The Hartree–Fock weight in MgS⁺, from energy moments

MgS⁺ has a bond of 2.26 Å, with z pointing from Mg to S. Ĥ is the Coulomb Hamiltonian of 7 electrons (20 more are frozen) in 8 orbitals: 7σ² 8σ² 3π³ of Hartree–Fock (ROHF) in cc-pVTZ, and the 4 virtual combinations closest to the ANO-RCC-MB space. Its rounded integrals define a finite-basis problem, not the continuum one. Energies are in mEh, with totals counted from E(ROHF) = −596.903 Eh. The spin-averaged Fock levels are 7σ −1050 (86% on S), 8σ −591 (81% on S), 3π −546/−380, 9σ −250 (91% on Mg), 4π −123/−122 and 10σ 20 (76% on Mg). Percentages are uncertified weights of orbitals on atoms and, below, of vectors in excitations i → a of the ROHF determinant (only the largest are listed).

ψ is the lowest of 588 ²B₂ states (in C₂v), with energy E₀. Bound w = |⟨Φ|ψ⟩|², for the ROHF determinant Φ, from its Lanczos coefficients a_k (diagonal) and b_k, which encode its energy moments, and a sharp floor under the second level. Bounds are rounded outwards. Widths are taken from the printed bounds; other table entries, intermediate steps and diagnostics use unrounded values.

As exceptions, (V/D)², the share of the variance and the share of the slack come from the printed numbers.

The second ²B₂ level (88% 8σ → 9σ), rounded down, is β = 107. A verified Cholesky factorization of Ĥ − β plus a rank-one term proves that only ψ lies below it (this step needs the whole matrix, and is not timed below). So w is Φ's whole weight below 107. These are the heaviest excitations in ψ, each with the norm V and mean energy D of its part of ĤΦ, and the first-order weight (V/D)² (all uncertified):
excitation | coupling V | energy D | (V/D)² | weight in ψ
8σ → 9σ | 8 | 156 | 0.0026 | 0.011
8σ 3π → 9σ 4π | 45 | 679 | 0.0044 | 0.0074
8σ² → 9σ² | 34 | 599 | 0.0032 | 0.0068
8σ² → 9σ 10σ | 33 | 684 | 0.0023 | 0.0044
3π → 4π | 7 | 250 | 0.00078 | 0.0039

Their V² make up 32% of the variance, b₁² = 116.77². With a₁ = 0, Cantelli's inequality gives w ≥ 107²/(107² + 116.77²) ≈ 0.456. Next, a₂ = 959.54, so the Ritz values are 479.77 ∓ √(479.77² + 116.77²) = −14.01 and 973.55. As E₀ is below the first, averaging (Ĥ − 973.55)² in Φ gives w ≤ (116.77² + 973.55²)/987.56² ≈ 0.986 (Gauss). For the other side, the pivots of the Lanczos matrix minus β start from d₁ = −107, with d₂ = 959.54 − 107 + 116.77²/107 = 980.0. Closing the chain with a* = β + b₂²/d₂ = 107 + 520.39²/980.0 = 383.3 makes β an eigenvalue, with the levels −38.3, 107 and 1274.2 (Gauss–Radau) and the lowest eigenvector (1, −0.3283, 0.4052). No spectrum with these moments has less weight below β (Chebyshev–Markov–Stieltjes), so w ≥ 1/(1 + 0.3283² + 0.4052²) ≈ 0.786.

Repeating this for 10 steps (2 ms to find a_k and b_k), the lowest levels also enclose E₀ (Lehmann, Ritz). The last column uses the uncertified w = 0.95337:
k | a_k | b_k | d_k | a* | E₀ ≥ | E₀ ≤ | w ≥ | w ≤ | width/(1 − w)
1 | 0 | 117 | −107 | −20 | −127.5 | 0 | 0.456 | 1 | 12
2 | 960 | 520 | 980 | 383 | −38.4 | −14.0 | 0.786 | 0.986 | 4.3
3 | 1478 | 846 | 1094 | 762 | −25.8 | −17.1 | 0.885 | 0.977 | 2.0
4 | 2340 | 1366 | 1578 | 1290 | −22.2 | −18.1 | 0.922 | 0.972 | 1.1
5 | 2934 | 1734 | 1644 | 1936 | −21.1 | −18.7 | 0.935 | 0.968 | 0.71
6 | 3806 | 1927 | 1870 | 2092 | −20.6 | −19.1 | 0.942 | 0.965 | 0.49
7 | 4147 | 2034 | 2055 | 2120 | −20.25 | −19.38 | 0.946 | 0.962 | 0.34
8 | 3780 | 1646 | 1660 | 1738 | −20.08 | −19.58 | 0.9491 | 0.9588 | 0.21
9 | 3153 | 1361 | 1415 | 1416 | −19.98 | −19.71 | 0.9508 | 0.9567 | 0.13
10 | 2881 | 1407 | 1465 | 1458 | −19.93 | −19.77 | 0.9519 | 0.9555 | 0.077

At k = 3, 74% of the slack is in the lower bound, whose spectrum puts 0.10 at 107. The true second level has 0.013, and the heaviest excited levels have 0.013 at 108 (88% 8σ → 9σ), 0.0055 at 179 (74% 3π → 4π) and 0.0050 at 224 (82% 3π → 4π), uncertified. Lowering β to 44 or 6 would leave w ≥ 0.704 or 0.259. Knowing E₀ = −19.87 would give Eckart's w ≥ 107/126.87 ≈ 0.843, and Gordon's w ≤ 1/(1 + (19.87/116.77)²) ≈ 0.972, and then [0.929, 0.964] at k = 2, [0.945, 0.960] at k = 3 and [0.9493, 0.9569] at k = 4.

Varying Mg–S, with new orbitals each time:
Mg–S | b₁ | a₂ | b₂ | β | w ≥ (Cantelli) | w at k = 2 | w later | heaviest excitation
2.00 Å | 113 | 1067 | 539 | 135 | 0.590 | [0.864, 0.990] | [0.9671, 0.9717] at k = 8 | 0.63% 8σ → 9σ
2.26 Å | 117 | 960 | 520 | 107 | 0.456 | [0.786, 0.986] | [0.9519, 0.9555] at k = 10 | 1.1% 8σ → 9σ
2.60 Å | 123 | 800 | 495 | 69 | 0.240 | [0.588, 0.979] | [0.9067, 0.9104] at k = 13 | 3.0% 8σ → 9σ
3.10 Å | 131 | 605 | 468 | 18 | 0.018 | [0.167, 0.959] | [0.7659, 0.7699] at k = 17 | 9.0% 8σ² → 9σ²
3.60 Å | 139 | 487 | 454 | −19 | none | [0.007, 0.935] | [0.6063, 0.6108] at k = 18 | 18% 8σ² → 9σ²

So w falls at each step from 2.00 Å to 3.60 Å.